Shooting with a truncated series for a quadratic-plus-quartic potential in two dimensions

(a) A particle in two dimensions has H = −∇² + V with V = r⁴/2 + r²/4 (ħ²/2m = 1). E₀ is its lowest energy with angular momentum ℓ = 3. Enclose E₀ with a few terms of a Taylor series.
(b) As in (a), with V = r⁴/2 + r²/2.
(c) As in (a), with V = r⁴/2 + 9r².

(a) Writing ψ = r³e^(3iθ)f(r) makes f a radial function in 8 dimensions, with ∇²f = f″ + 7f′/r and weight r⁷.

Solve (H − E)Pφ = 0 by a series P = Σcₙrⁿ with c₀ = 1, and cut it off, leaving (H − E)Pφ = Rφ. If P > 0 and R ≥ 0, Barta's inequality gives E₀ ≥ E. If R ≤ 0 up to a first zero of P, then Pφ cut off there is a trial state, and E₀ ≤ E.

With E = 9 and φ = e^(−r²), n(n + 6)cₙ = (4n − 1)cₙ₋₂ − (15/4)cₙ₋₄ + (1/2)cₙ₋₆. So c₂ = 7/16 and c₄ = (105/16 − 15/4)/40 = 9/128. Stopping there,
  P = 9r⁴/128 + 7r²/16 + 1 > 0
  R = 9r⁸/256 − 23r⁶/512 + 61r⁴/128 = (9/256)r⁴(r² − 23/36)² + 17039r⁴/36864 ≥ 0
so E₀ ≥ 9.

With E = 23/2 and φ = e^(−3r²/4), n(n + 6)cₙ = (3n − 11/2)cₙ₋₂ − 2cₙ₋₄ + (1/2)cₙ₋₆. So c₂ = (1/2)/16 = 1/32 and c₄ = (13/64 − 2)/40 = −23/512. Stopping there,
  P(3) = 1 + 9/32 − 1863/512 < 0
  −R = 23r⁸/1024 − 27r⁶/256 + 127r⁴/1024 = (23/1024)r⁴(r² − 54/23)² + 5r⁴/23552 ≥ 0 up to r = 3
so E₀ ≤ 23/2 = 11.5.

So 9.00 ≤ E₀ ≤ 11.50, a gap of 23% of the height above the bottom of the well. Numerically (uncertified) E₀ ≈ 10.778. On the same scale the lower bound misses it by 16%, and the upper by 6.7%.

(b) With E = 10 and φ = e^(−r²), n(n + 6)cₙ = (4n − 2)cₙ₋₂ − (7/2)cₙ₋₄ + (1/2)cₙ₋₆. So c₂ = 6/16 = 3/8 and c₄ = (21/4 − 7/2)/40 = 7/160. Stopping there,
  P = 7r⁴/160 + 3r²/8 + 1 > 0
  R = 7r⁸/320 + 11r⁶/320 + 3r⁴/20 ≥ 0
so E₀ ≥ 10.

With E = 12 and φ = e^(−r²), n(n + 6)cₙ = (4n − 4)cₙ₋₂ − (7/2)cₙ₋₄ + (1/2)cₙ₋₆. So c₂ = 4/16 = 1/4, c₄ = (3 − 7/2)/40 = −1/80 and c₆ = (−1/4 − 7/8 + 1/2)/72 = −5/576. Stopping there,
  P(3) = 1 + 9/4 − 81/80 − 405/64 < 0
  −R = 5r¹⁰/1152 − 139r⁸/5760 + 107r⁶/1440 = (5/1152)r⁶(r² − 139/50)² + 23479r⁶/576000 ≥ 0 up to r = 3
so E₀ ≤ 12.

So 10.00 ≤ E₀ ≤ 12.00, a gap of 18% of the height above the bottom of the well. Numerically (uncertified) E₀ ≈ 11.346. On the same scale the lower bound misses it by 12%, and the upper by 5.8%.

(c) With E = 124/5 and φ = e^(−3r²/2), n(n + 6)cₙ = (6n − 64/5)cₙ₋₂ + (1/2)cₙ₋₆. So c₂ = (−4/5)/16 = −1/20, c₄ = (−14/25)/40 = −7/500 and c₆ = (−203/625 + 1/2)/72 = 73/30000. Stopping there,
  P = 73r⁶/30000 − 7r⁴/500 − r²/20 + 1 = (r² − 8)²(73r²/30000 + 1/64) + 1117r⁴/120000 + 83r²/1875 > 0
  R = 73r¹⁰/60000 − 7r⁸/1000 + 4549r⁶/75000 = (73/60000)r⁶(r² − 210/73)² + 34619r⁶/684375 ≥ 0
so E₀ ≥ 124/5 = 24.8.

With E = 101/4 and φ = e^(−3r²/2), n(n + 6)cₙ = (6n − 53/4)cₙ₋₂ + (1/2)cₙ₋₆. So c₂ = (−5/4)/16 = −5/64, c₄ = (−215/256)/40 = −43/2048 and c₆ = (−3913/8192 + 1/2)/72 = 61/196608. Stopping there,
  P(3) = 1 − 45/64 − 3483/2048 + 14823/65536 < 0
  −R = −61r¹⁰/393216 + 43r⁸/4096 + 22241r⁶/786432 = r⁸(43/4096 − 61r²/393216) + 22241r⁶/786432 ≥ 0 up to r = 3
so E₀ ≤ 101/4 = 25.25.

So 24.80 ≤ E₀ ≤ 25.25, a gap of 1.8% of the height above the bottom of the well. Numerically (uncertified) E₀ ≈ 25.020. On the same scale the lower bound misses it by 0.88%, and the upper by 0.92%.